A stack of two layers of electrons

Fermions with the Coulomb interaction fill parallel planes, each with density 1/(πr_s²) and a neutralizing background in that plane, with no tunnelling. In Hartree units, we bound the ground-state energy per particle, ε, for d = 10, 15 and 40.

Layer | Height z | Charge | r_s | Flavours | Principal masses
1 | 0 | −1 | 15 | 4 | 1
2 | d | −1 | 15 | 4 | 0.5, 4.5

Bounds on ε are rounded outwards (lower ones down, upper ones up). Gaps and the trial's gain come from the printed numbers.

A layer with ν flavours has kinetic energy at least t = 1/(ν m r_s²), and its Fermi sea has the exchange energy −8/(3π√ν r_s), with m the masses' geometric mean and exchange reduced by the ellipse. From above, each layer is independently a sea, a polarized sea or a crystal (a polarized determinant of Gaussians on a triangular lattice). Let x be its share of the particles.

Layer | Share x | t | Exchange | Best state | Kinetic | Potential
1 | 1/2 | 0.00111 | −0.0283 | crystal | 0.00890 | −0.06627
2 | 1/2 | 0.000741 | −0.0263 | crystal | 0.00855 | −0.06495
So Σxt = 0.00093 and ε ≤ −0.0568.

From below (Onsager, Lieb–Narnhofer), smear each charge of layer i, and its background, over a ball of radius Rᵢ, and let zᵢⱼ be the layers' distances. By Newton's theorem that can only lower repulsion. The smeared energy is positive, once the self-energies 3x/(5R) are added. A sheet's potential is −2πn|z|, so unsmearing the backgrounds costs xᵢ⟨|zᵢⱼ + h − h′| − zᵢⱼ⟩/r_s,j² for each ordered pair of layers, h and h′ being heights in their balls. Within a layer that's 18xR/(35r_s²). For hollow shells 3/5 and 18/35 become 1/2 and 2/3.

d = 10 | 1 | 2
R | 13.2 | 13.2
R/r_s | 0.88 | 0.88
self-energy | 0.02273 | 0.02273
own background | 0.01509 | 0.01509
The overlap 1–2 (13.2 + 13.2 > 10) costs 0.00405. So ε ≥ 0.00093 − 0.04546 − 0.03018 − 0.00405, which certifies −0.0788.

d = 15 | 1 | 2
R | 14.5 | 14.5
R/r_s | 0.97 | 0.97
self-energy | 0.02069 | 0.02069
own background | 0.01657 | 0.01657
The overlap 1–2 (14.5 + 14.5 > 15) costs 0.00142. So ε ≥ 0.00093 − 0.04138 − 0.03314 − 0.00142, which certifies −0.0751.

d = 40 | 1 | 2
R | 16.2 | 16.2
R/r_s | 1.1 | 1.1
self-energy | 0.01852 | 0.01852
own background | 0.01851 | 0.01851
No two layers' balls overlap. So ε ≥ 0.00093 − 0.03704 − 0.03702, which certifies −0.0732.

ε ≥ | d = 10 | d = 15 | d = 40
equal shells | −0.0823 (R = 10.5) | −0.0781 (R = 11.5) | −0.0761 (R = 13)
unequal shells | −0.0823 | −0.0781 | −0.0761
unequal balls | −0.0788 | −0.0751 | −0.0732
best gap/0.0577, the trial's gain over Σxt | 38% | 32% | 28%